Spin-3/2 Ising model on the fcc lattice, with J₁, J₂, J₃ and D

The infinite fcc lattice consists of the integer points (x, y, z) with x + y + z even, with metric R² = x² + y² + z². Each site has a doubled spin S = ±1 or ±3, and H = Σ J SᵢSⱼ + Σ D Sᵢ², counting each pair once, with couplings labelled by symmetry class.

class | R² | example | pairs per site
1 | 2 | (0,0,0) to (1,1,0) | 6
2 | 4 | (0,0,0) to (2,0,0) | 3
3 | 6 | (0,0,0) to (2,1,1) | 12

Bound the ground-state energy per site, E₀, for (J₁, J₂, J₃, D) = (−3, −1, 1, 14), (−10, 8, 1, 28), (3, 1, 1, −1), (3, 2, −1, 9), (3, 2, 1, 11), (8, 5, 3, −1) and (−20, 3, 4, 60).

With spatial averages Q = ⟨S²⟩ and C = ⟨SᵢSⱼ⟩, the energy per site is E = 6J₁C₁ + 3J₂C₂ + 12J₃C₃ + DQ. An inequality that holds in every state of a small cluster can be averaged over all the cluster's symmetry images. That makes it a linear constraint on these moments in any configuration, periodic or not. Below, a, b, c, … are the values on a cluster's sites, in order, and brackets give the classes of their pairs. Each step adds a constraint that the last optimum violates, and minimizes E again. The steps were picked from a wider search, with the final certificate known.

For (−3, −1, 1, 14), E = 14Q − 18C₁ − 3C₂ + 12C₃. Term by term, E ≥ −283 at the moments (Q, C₁, C₂, C₃) = (1, 9, 9, −9).
On the pair a (0,0,0), b (2,1,1) [in class 3], ⟨(a+b)²⟩ = 2Q + 2C₃, so L₁ = Q + C₃ ≥ 0. It was −8 at the last optimum; now linear programming gives E ≥ −187 at (1, 9, 9, −1).
On (0,0,0), (2,0,0) [in class 2], ⟨(a−b)²⟩ = 2Q − 2C₂, so L₂ = Q − C₂ ≥ 0. It was −8; now E ≥ −171 at (9, 9, 9, −9).
On the triangle a (0,0,0), b (1,1,0), c (−1,0,1) [ab, ac in class 1; bc in 3], ⟨(b+c−a)²⟩ = 3Q − 4C₁ + 2C₃ ≥ 1, as the sum is odd, so L₃ = −1 + 3Q − 4C₁ + 2C₃ ≥ 0. It was −28; now E ≥ −45 at (9, 2, 9, −9).
On (0,0,0), (2,0,0), (0,1,1) [ac in 1; ab in 2; bc in 3], (b+c−a)² ≥ 1 gives L₄ = −1 + 3Q − 2C₁ − 2C₂ + 2C₃ ≥ 0. It was −14; now E ≥ −24 at (9, 2, 2, −9).
On (1,2,−1), (0,0,0), (2,1,1) [all pairs in class 3], (a+b+c)² ≥ 1 gives L₅ = −1 + 3Q + 6C₃ ≥ 0. It was −28; now E ≥ −17 at (9, 13/3, 13/3, −13/3).
On the rectangle a (0,0,0), b (2,0,0), c (0,1,1), d (2,1,1) [ac, bd in 1; ab, cd in 2; ad, bc in 3], ⟨(a−b−c+d)²⟩ = 4Q − 4C₁ − 4C₂ + 4C₃, so L₆ = Q − C₁ − C₂ + C₃ ≥ 0. It was −4; now E ≥ −5 at (9, 13/3, 1/3, −13/3).
On the centred triangle a (0,1,−1), b (−1,−1,0), c (0,0,0), d (1,0,1) [ac, bc, cd in 1; ab, ad, bd in 3], ⟨(a+b−c+d)²⟩ = 4Q − 6C₁ + 6C₃, so L₇ = 2Q − 3C₁ + 3C₃ ≥ 0. It was −8; now E ≥ 3 at (1, 1/3, 1/3, −1/3).
The certificate is E − 3 = 3L₃ + 3L₆ + L₇, in which no term is negative. From above, a search of periodic cells suggests S = −1 where z ≡ 0, 1 mod 4; otherwise S = +1 (4-site cell). Per cell SᵢSⱼ sums to 8 over 24, 4 over 12 and −16 over 48 pairs, which matches the optimum, so E₀ = 3.
Relative to the ordering energy (a uniformly random configuration’s energy minus this one’s), 70 − 3 = 67, the gap went 427%, 284%, 260%, 72%, 40%, 30%, 12%, 0, and dropping one constraint reopens it to 78% (L₃), 18% (L₆) or 12% (L₇). For general couplings the multipliers are (3J₁ + 3J₂ − 18J₃ + 3D)/4 on L₃, (5J₁ + J₂ + 2J₃ + D)/4 on L₅, −3J₂ on L₆ and 6J₃ − 3J₁ − D on L₇. Varying J₃ alone, the proof holds for 1 ≤ J₃ ≤ 5/3.

For (−10, 8, 1, 28), E = 28Q − 60C₁ + 24C₂ + 12C₃. With L₁ to L₇, E ≥ −1412/3 at (19/3, 9, −9, 9).
On the sites of L₂, ⟨(a+b)²⟩ = 2Q + 2C₂, so L₈ = Q + C₂ ≥ 0. It was −8/3; now E ≥ −444 at (9, 9, −9, 5).
On (0,0,0), (2,0,0), (1,1,0) [ac, bc in 1; ab in 2], (a+b−c)² ≥ 1 gives L₉ = −1 + 3Q − 4C₁ + 2C₂ ≥ 0. It was −28; now E ≥ −132 at (9, 7, 1, 1).
On the square a (1,−1,0), b (0,0,0), c (2,0,0), d (1,1,0) [ab, ac, bd, cd in 1; ad, bc in 2], ⟨(a−b−c+d)²⟩ = 4Q − 8C₁ + 4C₂, so L₁₀ = Q − 2C₁ + C₂ ≥ 0. It was −4; now E ≥ −36 at (9, 6, 3, 0).
On a (2,1,−1), b (0,0,0), c (1,1,0), d (0,2,0), e (2,1,1) [ac, bc, cd, ce in 1; ae, bd in 2; ab, ad, be, de in 3], ⟨(a+b−2c+d+e)²⟩ = 8Q − 16C₁ + 4C₂ + 8C₃, so L₁₁ = 2Q − 4C₁ + C₂ + 2C₃ ≥ 0. It was −3; now E ≥ −18 at (9, 27/4, 9/2, 9/4).
The certificate is E + 18 = 18L₁₀ + 6L₁₁ + 2(9 − Q). Take S = −3 where x + y − z ≡ 0, 2 mod 8; otherwise S = +3 (4-site cell). Per cell SᵢSⱼ sums to 108 over 24, 0 over 12 and 0 over 48 pairs, and the moments are (9, 9/2, 0, 0), so E₀ = −18.
Relative to the ordering energy, 140 + 18 = 158, the gap went 286%, 270%, 72%, 11%, 0, and dropping one constraint reopens it to 46% (L₁₀) or 11% (L₁₁). The simpler choice of S = −1 where x + y − z ≡ 0 mod 4; otherwise S = +1 (2-site cell) has moments (1, 0, −1, 0), so the certificate's nonzero terms are L₁₁ = 1 and 9 − Q = 8, and it lies 6·1 + 2·8 = 22 above the lower bound.

For (3, 1, 1, −1), E = −Q + 18C₁ + 3C₂ + 12C₃. With L₁ to L₁₁, E ≥ −250 at (9, −9, −9, −13/3).
On (0,0,0), (1,1,0), (1,0,1) [all pairs in class 1], (a+b+c)² ≥ 1 gives L₁₂ = −1 + 3Q + 6C₁ ≥ 0. It was −28; now E ≥ −166 at (9, −13/3, −9, −13/3).
On (0,0,0), (2,0,0), (1,2,1) [ab in 2; ac, bc in 3], (a+b+c)² ≥ 1 gives L₁₃ = −1 + 3Q + 2C₂ + 4C₃ ≥ 0. It was −28/3; now E ≥ −152 at (9, −13/3, −13/3, −13/3).
On the sites of L₅, ab + ac + bc ≥ −9 in all 4³ states, so L₁₄ = 3 + C₃ ≥ 0. It was −4/3; now E ≥ −144 at (9, −13/3, −7, −3).
On the sites of L₉, (a+b+c)² ≥ 1 gives L₁₅ = −1 + 3Q + 4C₁ + 2C₂ ≥ 0. It was −16/3; now E ≥ −136 at (9, −13/3, −13/3, −3).
On a (0,0,0), b (2,0,0), c (1,1,0), d (1,0,1), e (0,1,1), add these lines, whose means follow the arrows:
  ac + ad + ae + bc + bd + cd + ce + de → 8C₁
  ab → C₂
  be → C₃
Over 4⁵ states the least sum is −18, so L₁₆ = 18 + 8C₁ + C₂ + C₃ ≥ 0. It was −24; now E ≥ −84 at (9, −1, −7, −3).
On a (0,0,0), b (1,1,0), c (2,1,1), d (1,2,1), e (0,0,2), add:
  ab + bc + bd + cd → 4C₁
  ae → C₂
  ac + ad + be + ce + de → 5C₃
Over 4⁵ states the least sum is −18, so L₁₇ = 18 + 4C₁ + C₂ + 5C₃ ≥ 0. It was −8; now E ≥ −72 at (9, −3, 9, −3).
The certificate is E + 72 = 3L₁₄ + (3/2)L₁₆ + (3/2)L₁₇ + (9 − Q). Take S = −3 where y ≡ 0 mod 2; otherwise S = +3 (2-site cell). Per cell SᵢSⱼ sums to −36 over 12, 54 over 6 and −72 over 24 pairs, which matches the optimum, so E₀ = −72.
Relative to the ordering energy, −5 + 72 = 67, the gap went 266%, 140%, 119%, 107%, 96%, 18%, 0, and dropping one constraint reopens it to 29% (L₁₆) or 18% (L₁₇). Dropping just L₁₄ costs nothing. As C₁ = −3 + L₁₄ + (1/4)L₁₆ − (1/4)L₁₇, any configuration within ε of E₀ has −3 − (1/6)ε ≤ C₁ ≤ −3 + (1/3)ε.

For (3, 2, −1, 9), E = 9Q + 18C₁ + 6C₂ − 12C₃. With L₁ to L₁₇, E ≥ −123 at (19/3, −3, −3, 9).
On the sites of L₁₃, (a+b−c)² ≥ 1 gives L₁₈ = −1 + 3Q + 2C₂ − 4C₃ ≥ 0. It was −24; now E ≥ −777/11 at (281/33, −45/11, 63/11, 9).
On the tetrahedron a (2,1,−1), b (0,0,0), c (0,2,0), d (2,1,1) [ad, bc in 2; ab, ac, bd, cd in 3], ⟨(b+c−a−d)²⟩ = 4Q + 4C₂ − 8C₃, so L₁₉ = Q + C₂ − 2C₃ ≥ 0. It was −124/33; now E ≥ −51 at (9, −13/3, 73/9, 77/9).
On the regular tetrahedron a (0,0,0), b (1,1,0), c (1,0,1), d (0,1,1) [all pairs in class 1], ⟨(a+b+c+d)²⟩ = 4Q + 12C₁, so L₂₀ = Q + 3C₁ ≥ 0. It was −4; now E ≥ −27 at (9, −3, 1, 5).
On a (1,0,−1), b (1,−1,0), c (0,0,0), d (2,0,0), e (1,1,0), f (0,−1,1), g (0,1,1) [ab, ac, ad, ae, bc, bd, bf, ce, cf, cg, de, eg in 1; be, cd, fg in 2; af, ag, bg, df, dg, ef in 3], ⟨(2a+b+c+2d+e−f−g)²⟩ = 13Q + 24C₁ + 8C₂ − 20C₃ ≥ 1, so L₂₁ = −1 + 13Q + 24C₁ + 8C₂ − 20C₃ ≥ 0. It was −48; now E ≥ −273/61 at (405/61, −86/61, −405/61, −5/61).
On a (1,0,−1), b (1,−1,0), c (0,0,0), d (2,0,0), e (1,1,0), f (1,0,1), g (0,1,1) [ab, ac, ad, ae, bc, bd, bf, ce, cf, cg, de, df, ef, eg, fg in 1; af, be, cd in 2; ag, bg, dg in 3], ⟨(a+b+c+d+e+f−g)²⟩ = 7Q + 18C₁ + 6C₂ − 6C₃ ≥ 1, so L₂₂ = −1 + 7Q + 18C₁ + 6C₂ − 6C₃ ≥ 0. It was −1174/61; now E ≥ 1 at (1, −1/3, 1/3, 1/3).
The certificate is E − 1 = (1/2)L₂₁ + (1/3)L₂₂ + (1/6)(−1 + Q). Take S = −1 where 2x + z ≡ 0, 1 mod 4; otherwise S = +1 (4-site cell). Per cell SᵢSⱼ sums to −8 over 24, 4 over 12 and 16 over 48 pairs, which matches the optimum, so E₀ = 1.
Relative to the ordering energy, 45 − 1 = 44, the gap went 282%, 163%, 118%, 64%, 12%, 0, and dropping one constraint reopens it to 64% (L₂₁) or 12% (L₂₂). For general couplings the multipliers are 2J₁ − 3J₂ on L₂₀, (−J₂ − 4J₃)/4 on L₂₁, (5J₂ + 8J₃)/6 on L₂₂ and (5J₂ + 44J₃ + 12D − 24J₁)/12 on (−1 + Q). Varying J₂ alone, the proof holds for 8/5 ≤ J₂ ≤ 2.

For (3, 2, 1, 11), E = 11Q + 18C₁ + 6C₂ + 12C₃. With L₁ to L₂₂, E ≥ −377/25 at (113/25, −113/75, −559/225, −427/225).
On a (2,1,−1), b (0,0,0), c (0,2,0), d (1,0,1), e (2,1,1) [bd, de in 1; ae, bc in 2; ab, ac, ad, be, cd, ce in 3], ⟨(a+b+c+d+e)²⟩ = 5Q + 4C₁ + 4C₂ + 12C₃ ≥ 1, so L₂₃ = −1 + 5Q + 4C₁ + 4C₂ + 12C₃ ≥ 0. It was −3856/225; now E ≥ 2 at (1, −1/3, −1/6, −1/6).
On the sites of L₂₂, ⟨(a+b+c+d+e+f+g)²⟩ = 7Q + 30C₁ + 6C₂ + 6C₃ ≥ 1, so L₂₄ = −1 + 7Q + 30C₁ + 6C₂ + 6C₃ ≥ 0. It was −6; now E ≥ 5 at (1, −1/6, 1/6, −1/3).
The certificate is E − 5 = (3/4)L₂₃ + (1/2)L₂₄ + (15/4)(−1 + Q). Take S = −1 where x + y − z ≡ 0 mod 4; otherwise S = +1 (2-site cell). Per cell SᵢSⱼ sums to 0 over 12, −6 over 6 and 0 over 24 pairs, and the moments are (1, 0, −1, 0), so E₀ = 5.
Relative to the ordering energy, 55 − 5 = 50, the gap went 40%, 6.0%, 0, and dropping one constraint reopens it to 2.4% (L₂₃) or 6.0% (L₂₄). The simpler choice of S = +1 everywhere has moments (1, 1, 1, 1), so the certificate's nonzero terms are L₂₃ = 24 and L₂₄ = 48, and it lies (3/4)·24 + (1/2)·48 = 42 above the lower bound.

For (8, 5, 3, −1), E = −Q + 48C₁ + 15C₂ + 36C₃. With L₁ to L₂₄, E ≥ −1292/7 at (9, −19/21, −11/3, −15/7).
On a (1,0,−1), b (0,1,−1), c (2,0,0), d (1,1,0), e (0,2,0), f (2,2,0), g (1,0,1), k (0,1,1), add:
  2(ab + ad + bd + df + dg + dk + gk) + ac + be + cd + cg + de + ek → 20C₁
  2(ag + bk) + cf + ef → 6C₂
  2(af + ak + bf + bg + fg + fk) + ae + bc + ck + eg → 16C₃
Over 4⁸ states the least sum is −54, so L₂₅ = 27 + 10C₁ + 3C₂ + 8C₃ ≥ 0. It was −214/21; now E ≥ −722/5 at (9, −7/15, −25/3, 1/3).
On the sites of L₁₀, ⟨(a+b+c+d)²⟩ = 4Q + 8C₁ + 4C₂, so L₂₆ = Q + 2C₁ + C₂ ≥ 0. It was −4/15; now E ≥ −144 at (9, −8/15, −119/15, 4/15).
The certificate is E + 144 = (9/2)L₂₅ + (3/2)L₂₆ + (5/2)(9 − Q). Take S = −3 where x + y − z ≡ 0 mod 4; otherwise S = +3 (2-site cell). Per cell SᵢSⱼ sums to 0 over 12, −54 over 6 and 0 over 24 pairs, and the moments are (9, 0, −9, 0), so E₀ = −144.
Relative to the ordering energy, −5 + 144 = 139, the gap went 29%, 0.29%, 0, and dropping one constraint reopens it to 29% (L₂₅) or 0.29% (L₂₆). The simpler choice of S = +1 everywhere has moments (1, 1, 1, 1), so the certificate's nonzero terms are L₂₅ = 48, L₂₆ = 4 and 9 − Q = 8, and it lies (9/2)·48 + (3/2)·4 + (5/2)·8 = 242 above the lower bound.

For (−20, 3, 4, 60), E = 60Q − 120C₁ + 9C₂ + 48C₃. With L₁ to L₂₆, E ≥ −243/2 at (9, 27/4, 9/2, 9/4).
On the sites of L₇, ⟨(a+b−2c+d)²⟩ = 7Q − 12C₁ + 6C₃ ≥ 1, so L₂₇ = −1 + 7Q − 12C₁ + 6C₃ ≥ 0. It was −11/2; now E ≥ −83 at (9, 23/3, 19/3, 5).
On the sites of L₁₁, ⟨(a+b−3c+d+e)²⟩ = 13Q − 24C₁ + 4C₂ + 8C₃ ≥ 1, so L₂₈ = −1 + 13Q − 24C₁ + 4C₂ + 8C₃ ≥ 0. It was −8/3; now E ≥ −73 at (9, 7, 17/3, 11/3).
On the centred hexagon a (0,1,−1), b (1,2,−1), c (0,0,0), d (1,1,0), e (2,2,0), f (1,0,1), g (2,1,1), add:
  6d² + a² + b² + c² + e² + f² + g² → 12Q
  −2(ab + ac + be + cf + eg + fg) − 4(ad + bd + cd + de + df + dg) → −36C₁
  3(ae + af + bc + bg + cg + ef) → 18C₃
Over 4⁷ states the least sum is −54, so L₂₉ = 9 + 2Q − 6C₁ + 3C₃ ≥ 0. It was −4; now E ≥ −51 at (75/11, 67/11, 59/11, 51/11).
On a cluster of 7 sites, optimized weights (not listed), checked on all 4⁷ states, give L₃₀ = 9 + 35Q − 60C₁ + 24C₃ ≥ 0. It was −72/11; now E ≥ −145/3 at (19/3, 43/9, 11/3, 7/3).
The certificate is E + 145/3 = (5/12)L₂₇ + (9/4)L₂₈ + (31/6)L₂₉ + (1/2)L₃₀. Take S = −1 where x + y − z ≡ 0 mod 12; S = +1 for 6; S = −3 for 2, 4; otherwise S = +3 (6-site cell). Per cell SᵢSⱼ sums to 168 over 36, 54 over 18 and 168 over 72 pairs, and the moments are (19/3, 14/3, 3, 7/3), so −145/3 ≤ E₀ ≤ −41. The gap, (5/12)·(4/3) + (31/6)·(2/3) + (1/2)·(20/3) = 22/3, comes from L₂₇ = 4/3, L₂₉ = 2/3 and L₃₀ = 20/3. The search did not close it.
Relative to the ordering energy, 300 + 41 = 341, the gap went 24%, 12%, 9.4%, 2.9%, 2.2%, and dropping one constraint widens it to 2.3% (L₂₇), 3.3% (L₂₈), 8.2% (L₂₉) or 2.9% (L₃₀). The simpler choice of S = −3 everywhere has moments (9, 9, 9, 9), so the certificate's nonzero terms are L₂₇ = 8 and L₂₈ = 8, and it lies (5/12)·8 + (9/4)·8 = 64/3 above the lower bound.

The searches whose results were kept took 1 s.